A stack of four layers of electrons

Fermions with the Coulomb interaction fill parallel planes, each with density 1/(πr_s²) and a neutralizing background in that plane, with no tunnelling. In Hartree units, we bound the ground-state energy per particle, ε, for d = 15, 50 and 80.

Layer | Height z | Charge | r_s | Flavours | Principal masses
1 | 0 | −1 | 40 | 6 | 1
2 | d | −1 | 40 | 6 | 5, 10
3 | 2d | −1 | 30 | 2 | 1, 4
4 | 3d | −1 | 30 | 4 | 5, 20

Bounds on ε are rounded outwards (lower ones down, upper ones up). Gaps and the trial's gain come from the printed numbers.

A layer with ν flavours has kinetic energy at least t = 1/(ν m r_s²), and its Fermi sea has the exchange energy −8/(3π√ν r_s), with m the masses' geometric mean and exchange reduced by the ellipse. From above, each layer is independently a sea, a polarized sea or a crystal (a polarized determinant of Gaussians on a triangular lattice). Let x be its share of the particles.

Layer | Share x | t | Exchange | Best state | Kinetic | Potential
1 | 9/50 | 0.000104 | −0.00866 | crystal | 0.00205 | −0.02602
2 | 9/50 | 0.0000147 | −0.00860 | crystal | 0.000676 | −0.02694
3 | 16/50 | 0.000278 | −0.0194 | crystal | 0.00228 | −0.03470
4 | 16/50 | 0.0000278 | −0.0137 | crystal | 0.00100 | −0.03592
So Σxt = 0.00012 and ε ≤ −0.0305.

From below (Onsager, Lieb–Narnhofer), smear each charge of layer i, and its background, over a ball of radius Rᵢ, and let zᵢⱼ be the layers' distances. By Newton's theorem that can only lower repulsion. The smeared energy is positive, once the self-energies 3x/(5R) are added. A sheet's potential is −2πn|z|, so unsmearing the backgrounds costs xᵢ⟨|zᵢⱼ + h − h′| − zᵢⱼ⟩/r_s,j² for each ordered pair of layers, h and h′ being heights in their balls. Within a layer that's 18xR/(35r_s²). For hollow shells 3/5 and 18/35 become 1/2 and 2/3.

d = 15 | 1 | 2 | 3 | 4
R | 30 | 25 | 23 | 25
R/r_s | 0.75 | 0.63 | 0.77 | 0.83
self-energy | 0.00360 | 0.00432 | 0.00835 | 0.00768
own background | 0.00174 | 0.00145 | 0.00421 | 0.00457
The overlap 3–4 (23 + 25 > 15) costs 0.00185, 2–3 (25 + 23 > 15) costs 0.00104, 1–2 (30 + 25 > 15) costs 0.00086, 1–3 (30 + 23 > 30) costs 0.00015 and 2–4 (25 + 25 > 30) costs 0.00009. The remaining overlap 1–4 costs less than 0.00001. So ε ≥ 0.00012 − 0.02395 − 0.01197 − 0.00400, which certifies −0.0398.

d = 50 | 1 | 2 | 3 | 4
R | 41 | 39 | 32 | 32
R/r_s | 1.0 | 0.98 | 1.1 | 1.1
self-energy | 0.00263 | 0.00277 | 0.00600 | 0.00600
own background | 0.00237 | 0.00226 | 0.00585 | 0.00585
The overlap 1–2 (41 + 39 > 50) costs 0.00006, 2–3 (39 + 32 > 50) costs 0.00003 and 3–4 (32 + 32 > 50) costs 0.00001. So ε ≥ 0.00012 − 0.01740 − 0.01633 − 0.00010, which certifies −0.0338.

d = 80 | 1 | 2 | 3 | 4
R | 43 | 43 | 32 | 32
R/r_s | 1.1 | 1.1 | 1.1 | 1.1
self-energy | 0.00251 | 0.00251 | 0.00600 | 0.00600
own background | 0.00249 | 0.00249 | 0.00585 | 0.00585
The overlap 1–2 costs less than 0.00001. So ε ≥ 0.00012 − 0.01702 − 0.01668 − 0.00001, which certifies −0.0336.

ε ≥ | d = 15 | d = 50 | d = 80
equal shells | −0.0419 (R = 19.6) | −0.0353 (R = 28) | −0.0353 (R = 28)
unequal shells | −0.0417 | −0.0351 | −0.0350
unequal balls | −0.0398 | −0.0338 | −0.0336
best gap/0.0306, the trial's gain over Σxt | 30% | 11% | 10%